The mixture A₄B₂ in a two-dimensional trap, with Coulomb forces

Four bosons A of mass 1 and two bosons B of mass 4 move in ℝ², each with p²/2m + ½mx² (ħ = ω = 1). A pair at distance r has V = 0.5/r for AA, V = 0.5/r for AB and V = 0.5/r for BB. E is the ground-state energy.

Bounds, including those on the pairs' levels, are rounded outwards (lower ones down, upper ones up). The gap and its percentage come from the printed numbers.

The total mass is 4 + 8 = 12. Post's identity makes H − 1 a sum of pair terms ½wp² + ½kr² + V, with k = mm′/12 and w = (m + m′)²/(12mm′). Bazley's projection certifies their levels.
pair | number | k | w | √(wk) | first order | level ≥
AA | 6 | 1/12 | 1/3 | 0.1667 | 0.1667 + 0.6267 | 0.5529
AB | 8 | 1/3 | 25/48 | 0.4167 | 0.4167 + 0.7927 | 0.9971
BB | 1 | 4/3 | 1/3 | 0.6667 | 0.6667 + 1.2533 | 1.5868
So E ≥ 1 + 6 × 0.5529 + 8 × 0.9971 + 1.5868 = 13.8810.

The internal kinetic energy of A₄ and B₂ can be reshared, since any normalized mix of pᵢ − P/N, pⱼ − P′/N′ and two species' relative momentum is conjugate to r, with P and P′ their total momenta. A share s from N bosons of total mass M gives like pairs w = 4s/M, and n unlike pairs √w = Σ√(s(N − 1)²/Mn) + √((M + M′)²/12MM′n). A gives 0.35 (was 1/3) to AA and 0.65 (was 2/3) to AB; B gives 0.33 (was 1/3) to AB and 0.67 (was 2/3) to BB (0.38 s to optimize).
pair | w, rounded down | √(wk) | first order | level ≥
AA | 0.35 × 1 ≥ 0.35000 | 0.1708 | 0.1708 + 0.6191 | 0.5562
AB | [√(0.65 × 9/32) + √(0.33 × 1/64) + √(3/64)]² ≥ 0.51248 | 0.4133 | 0.4133 + 0.7959 | 0.9945
BB | 0.67 × 1/2 ≥ 0.33500 | 0.6683 | 0.6683 + 1.2518 | 1.5881
Now E ≥ 1 + 6 × 0.5562 + 8 × 0.9945 + 1.5881 = 13.8813.

From above take exp(−½Σar²), with a = 0.012 for AA, 0.2 for AB and 0.68 for BB. A pair has ⟨r²⟩ = R and ⟨1/r⟩ = √(π/R), where R is its resistance in a network of conductances a. Modes within A have stiffness 4 × 0.012 + 2 × 0.2 = 0.448 and within B have stiffness 4 × 0.2 + 2 × 0.68 = 2.16. Energies are rounded up.
pair | R | (1/2)a(1/m + 1/m′) | (1/2)kR | ⟨V⟩ | all such pairs
AA | 2/0.448 ≈ 4.4643 | 0.0120 | 0.1861 | 0.4195 | 3.7056
AB | (3/4)/0.448 + (1/2)/2.16 + 1/1.600 ≈ 2.5306 | 0.1250 | 0.4218 | 0.5572 | 8.8320
BB | 2/2.16 ≈ 0.92593 | 0.1700 | 0.6173 | 0.9210 | 1.7083
With the centre of mass, E ≤ 15.2459.

So 13.8813 ≤ E ≤ 15.2459. The gap 1.3646 is 17% of the trial state's Σ|⟨V⟩| = 7.90, and resharing gained little. Gaussians of the unrounded widths overshoot the reshared levels by totals of 0.5316 for AA, 0.6861 for AB and 0.1311 for BB, leaving 0.0158 for the trial state's extra kinetic energy and rounding.

Scaling every V gives:
V for AB | A's share to AB | Post | reshared | upper
0.1/r | 0.7 | 8.048 | 8.050 | 8.154
2/r | 0.66 | 27.339 | 27.339 | 34.037